The lowest σ level of He₂³⁺ at R = 1.6, by local energies

In atomic units and in the 3D continuum, one electron has h = −∇²/2 − 2/r₁ − 2/r₂, with the two centres fixed 1.6 apart. Bound its lowest energy E.

Final and intermediate bounds are rounded outwards (lower ones down, upper ones up), with their coefficients and those of P rounded in the safe direction. Gaps come from the printed bounds.

1. The united atom. Giving the centres 1/2 and 1/2 of the kinetic energy makes h an average of two atoms of charge 4: E ≥ −4²/2 = −8.

2. Separation. Put ξ = (r₁ + r₂)/1.6, η = (r₂ − r₁)/1.6, x = η² and ψ = (ξ + c)^σ·e^(−pξ)P(x), with σ = 6.4/(2p) − 1. Then hψ/ψ + 2p²/1.6² = (GP/P − f)/(2r₁r₂), where y = 1/(ξ + c),
f = σ[2pc + σ + 1 − 2(p(c² − 1) + cσ)y + (σ − 1)(c² − 1)y²] and GP = (1 − x)(p²P − 2P′ − 4xP″) + 4xP′.
By Barta's inequality, P > 0 and GP ≥ P·max f prove that h is at least −2p²/R², with R the distance between the centres. P comes from the power series, and a polynomial is nonnegative on [0, 1] if its coefficients' running sums are.
At p = 2.3, σ = 6.4/4.6 − 1 ≈ 0.39130, and c = 0.9 gives f ≤ 2.165 + 0.067y + 0.046y² ≤ 2.214 for 0 < y ≤ 1/1.9.
P = 1 + 1.5x has GP − 2.214P = 0.076 + 8.324x − 7.935x², with running sums 0.076, 8.4, 0.465.
So E ≥ −2·2.3²/1.6² = −529/128 ≥ −4.13282.
At p = 2.139, σ = 6.4/4.278 − 1 ≈ 0.49603, and c = 0.897 gives f ≤ 2.6456 − 0.0267y + 0.0489y² ≤ 2.6456 for 0 < y ≤ 1/1.897.
P = 1 + 0.964x + 0.255x² has GP − 2.6456P = 0.001721 + 0.008930044x + 1.181469411x² − 1.166706855x³, with running sums 0.001721, 0.010651044, 1.192120455, 0.0254136.
So E ≥ −2·2.139²/1.6² ≥ −3.57447.
At p = 2.128, σ = 6.4/4.256 − 1 ≈ 0.50376, and c = 0.895 gives f ≤ 2.6765 − 0.0276y + 0.0498y² ≤ 2.6765 for 0 < y ≤ 1/1.895.
P = 1 + 0.925x + 0.228x² + 0.026x³ has GP − 2.6765P = 0.001884 − 0.0013913x + 0.013474352x² + 0.107677432x³ − 0.117737984x⁴, with running sums 0.001884, 0.0004927, 0.013967052, 0.121644484, 0.0039065.
So E ≥ −2·2.128²/1.6² = −3.5378.

3. A trial state. Take e^(−1.9ξ)Y with Y = 1 + 1.1η². The volume element is (ξ² − η²)dξ dη. So for charges Z₁ and Z₂ and a decay rate w in ξ, ⟨h⟩ = 2⟨w²(ξ² − 1) + (1 − η²)Y′²/Y² − R(Z₁ + Z₂)ξ − R(Z₁ − Z₂)η⟩/(R²⟨ξ² − η²⟩), with separate averages over ξ and η. The weight e^(−3.8ξ) on ξ > 1 gives ⟨ξ⟩ = 24/19 and ⟨ξ²⟩ = 601/361. Also
Y² = 1 + 2.2η² + 1.21η⁴ and (1 − η²)Y′² = 4.84η² − 4.84η⁴.
The weight Y² has mean 2963/1500 on |η| < 1, and gives ⟨η²⟩ = 9935/20741 and ⟨(1 − η²)Y′²/Y²⟩ = 968/2963. So
⟨h⟩ ≈ 2(1.9²·0.66482 + 0.3266959 − 6.4·1.263158)/(1.6²(1.664820 − 0.4790029)), and ⟨h⟩ ≤ −3.52968.

Result: −3.5378 ≤ E ≤ −3.52968. Relative to the trial state's total binding, 3.52968, the gaps are 127% (united atom), 17.1% (P of degree 1), 1.3% (P of degree 2) and 0.23% (P of degree 3). Numerical separation gives −3.53297 (uncertified), 0.00483 above the lower bound and 0.00329 below the upper. At p = 2.128, the best functions of ξ and η would have max f ≈ 2.67451 and min GP/P ≈ 2.68175 (uncertified), where the proof has 2.6765 for both.
With the centres' own energy 4/1.6, the total lies between −1.0378 and −1.02968, at least 0.9622 above the separated limit −2.

Second case. One electron has h = −∇²/2 − 2/r₁ − 2/r₂, with the two centres fixed 2.4 apart.

1. The united atom. As in the last case.

2. Separation. Put ξ = (r₁ + r₂)/2.4, η = (r₂ − r₁)/2.4, x = η² and ψ = (ξ + c)^σ·e^(−pξ)P(x), with σ = 9.6/(2p) − 1. Then hψ/ψ + 2p²/2.4² = (GP/P − f)/(2r₁r₂), where y = 1/(ξ + c),
f = σ[2pc + σ + 1 − 2(p(c² − 1) + cσ)y + (σ − 1)(c² − 1)y²] and GP = (1 − x)(p²P − 2P′ − 4xP″) + 4xP′.
At p = 3.7, σ = 9.6/7.4 − 1 ≈ 0.29730, and c = 1 gives f ≤ 2.59 − 0.17y ≤ 2.59 for 0 < y ≤ 1/2.
P = 1 + 5.5x has GP − 2.59P = 0.1 + 80.36x − 75.295x², with running sums 0.1, 80.46, 5.165.
So E ≥ −2·3.7²/2.4² = −1369/288 ≥ −4.75348.
At p = 2.99, σ = 9.6/5.98 − 1 ≈ 0.60535, and c = 0.9 gives f ≤ 4.230 + 0.029y + 0.046y² ≤ 4.259 for 0 < y ≤ 1/1.9.
P = 1 + 2.3x + 1.3x² has GP − 4.259P = 0.0811 + 0.02643x + 11.5232x² − 11.62213x³, with running sums 0.0811, 0.10753, 11.63073, 0.0086.
So E ≥ −2·2.99²/2.4² ≥ −3.10421.
At p = 2.924, σ = 9.6/5.848 − 1 ≈ 0.64159, and c = 0.899 gives f ≤ 4.4263 − 0.0204y + 0.0442y² ≤ 4.4279 for 0 < y ≤ 1/1.899.
P = 1 + 2.06x + 1.02x² + 0.23x³ has GP − 4.4279P = 0.001876 + 0.06128856x + 0.09177496x² + 1.88725996x³ − 1.96644848x⁴, with running sums 0.001876, 0.06316456, 0.15493952, 2.04219948, 0.075751.
So E ≥ −2·2.924²/2.4² ≥ −2.96868.
At p = 2.914, σ = 9.6/5.828 − 1 ≈ 0.64722, and c = 0.898 gives f ≤ 4.4534 − 0.0220y + 0.0443y² ≤ 4.4542 for 0 < y ≤ 1/1.898.
P = 1 + 2.018x + 0.98x² + 0.214x³ + 0.027x⁴ has GP − 4.4542P = 0.001196 + 0.003665528x + 0.000814952x² + 0.018391864x³ + 0.235845548x⁴ − 0.229267692x⁵, with running sums 0.001196, 0.004861528, 0.00567648, 0.024068344, 0.259913892, 0.0306462.
So E ≥ −2·2.914²/2.4² ≥ −2.94841.

3. A trial state. Take e^(−2.6ξ)Y with Y = 1 + 2η² + 1.2η⁴. The weight e^(−5.2ξ) on ξ > 1 gives ⟨ξ⟩ = 31/26 and ⟨ξ²⟩ = 493/338. Also
Y² = 1 + 4η² + 6.4η⁴ + 4.8η⁶ + 1.44η⁸ and (1 − η²)Y′² = 16η² + 22.4η⁴ − 15.36η⁶ − 23.04η⁸.
The weight Y² has mean 2341/525 on |η| < 1, and gives ⟨η²⟩ = 15661/25751 and ⟨(1 − η²)Y′²/Y²⟩ = 2656/2341. So
⟨h⟩ ≈ 2(2.6²·0.45858 + 1.134558 − 9.6·1.192308)/(2.4²(1.458580 − 0.6081706)), and ⟨h⟩ ≤ −2.94449.

Result: −2.94841 ≤ E ≤ −2.94449. Relative to the trial state's total binding, 2.94449, the gaps are 172% (united atom), 61.4% (P of degree 1), 5.4% (P of degree 2), 0.82% (P of degree 3) and 0.13% (P of degree 4). Numerical separation gives −2.94505 (uncertified). At p = 2.914, the best functions of ξ and η would have max f ≈ 4.45306 and min GP/P ≈ 4.46122 (uncertified), where the proof has 4.4542 for both.
With the centres' own energy 4/2.4, the total lies between −1.28175 and −1.27782, at least 0.71825 above the separated limit −2.

Third case. One electron has h = −∇²/2 − 2/r₁ − 2/r₂, with the two centres fixed 3.4 apart.

1. The united atom. As in the last case.

2. Separation. Put ξ = (r₁ + r₂)/3.4, η = (r₂ − r₁)/3.4, x = η² and ψ = (ξ + c)^σ·e^(−pξ)P(x), with σ = 13.6/(2p) − 1. Then hψ/ψ + 2p²/3.4² = (GP/P − f)/(2r₁r₂), where y = 1/(ξ + c),
f = σ[2pc + σ + 1 − 2(p(c² − 1) + cσ)y + (σ − 1)(c² − 1)y²] and GP = (1 − x)(p²P − 2P′ − 4xP″) + 4xP′.
At p = 4.4, σ = 13.6/8.8 − 1 ≈ 0.54545, and c = 0.9 gives f ≤ 5.17 + 0.38y + 0.05y² ≤ 5.39 for 0 < y ≤ 1/1.9.
P = 1 + 6.9x + 9.8x² has GP − 5.39P = 0.17 + 0.833x + 199.322x² − 189.728x³, with running sums 0.17, 1.003, 200.325, 10.597.
So E ≥ −2·4.4²/3.4² = −968/289 ≥ −3.34949.
At p = 3.96, σ = 13.6/7.92 − 1 ≈ 0.71717, and c = 0.9 gives f ≤ 6.344 + 0.154y + 0.039y² ≤ 6.436 for 0 < y ≤ 1/1.9.
P = 1 + 4.62x + 4.56x² + 2.03x³ has GP − 6.436P = 0.0056 + 0.033072x + 0.010944x² + 32.520472x³ − 31.833648x⁴, with running sums 0.0056, 0.038672, 0.049616, 32.570088, 0.73644.
So E ≥ −2·3.96²/3.4² ≥ −2.71308.
At p = 3.898, σ = 13.6/7.796 − 1 ≈ 0.74448, and c = 0.91 gives f ≤ 6.5804 − 0.0110y + 0.0328y² ≤ 6.5837 for 0 < y ≤ 1/1.91.
P = 1 + 4.3x + 3.97x² + 1.6x³ + 0.37x⁴ has GP − 6.5837P = 0.010704 − 0.0083768x + 0.24855768x² − 0.06465748x³ + 5.51491408x⁴ − 5.62192948x⁵, with running sums 0.010704, 0.0023272, 0.25088488, 0.1862274, 5.70114148, 0.079212.
So E ≥ −2·3.898²/3.4² ≥ −2.62879.

3. A trial state. Take e^(−3.5ξ)Y with Y = 1 + 3η² + 6η⁴. The weight e^(−7ξ) on ξ > 1 gives ⟨ξ⟩ = 8/7 and ⟨ξ²⟩ = 65/49. Also
Y² = 1 + 6η² + 21η⁴ + 36η⁶ + 36η⁸ and (1 − η²)Y′² = 36η² + 252η⁴ + 288η⁶ − 576η⁸.
The weight Y² has mean 572/35 on |η| < 1, and gives ⟨η²⟩ = 3409/4719 and ⟨(1 − η²)Y′²/Y²⟩ = 346/143. So
⟨h⟩ ≈ 2(3.5²·0.3265306 + 2.4195804 − 13.6·1.1428571)/(3.4²(1.3265306 − 0.72239881)), and ⟨h⟩ ≤ −2.61271.

Result: −2.62879 ≤ E ≤ −2.61271. Relative to the trial state's total binding, 2.61271, the gaps are 206% (united atom), 28.2% (P of degree 2), 3.8% (P of degree 3) and 0.62% (P of degree 4). Numerical separation gives −2.61435 (uncertified). At p = 3.898, the best functions of ξ and η would have max f ≈ 6.58285 and min GP/P ≈ 6.63252 (uncertified), where the proof has 6.5837 for both.
With the centres' own energy 4/3.4, the total lies between −1.45232 and −1.43623, at least 0.54768 above the separated limit −2.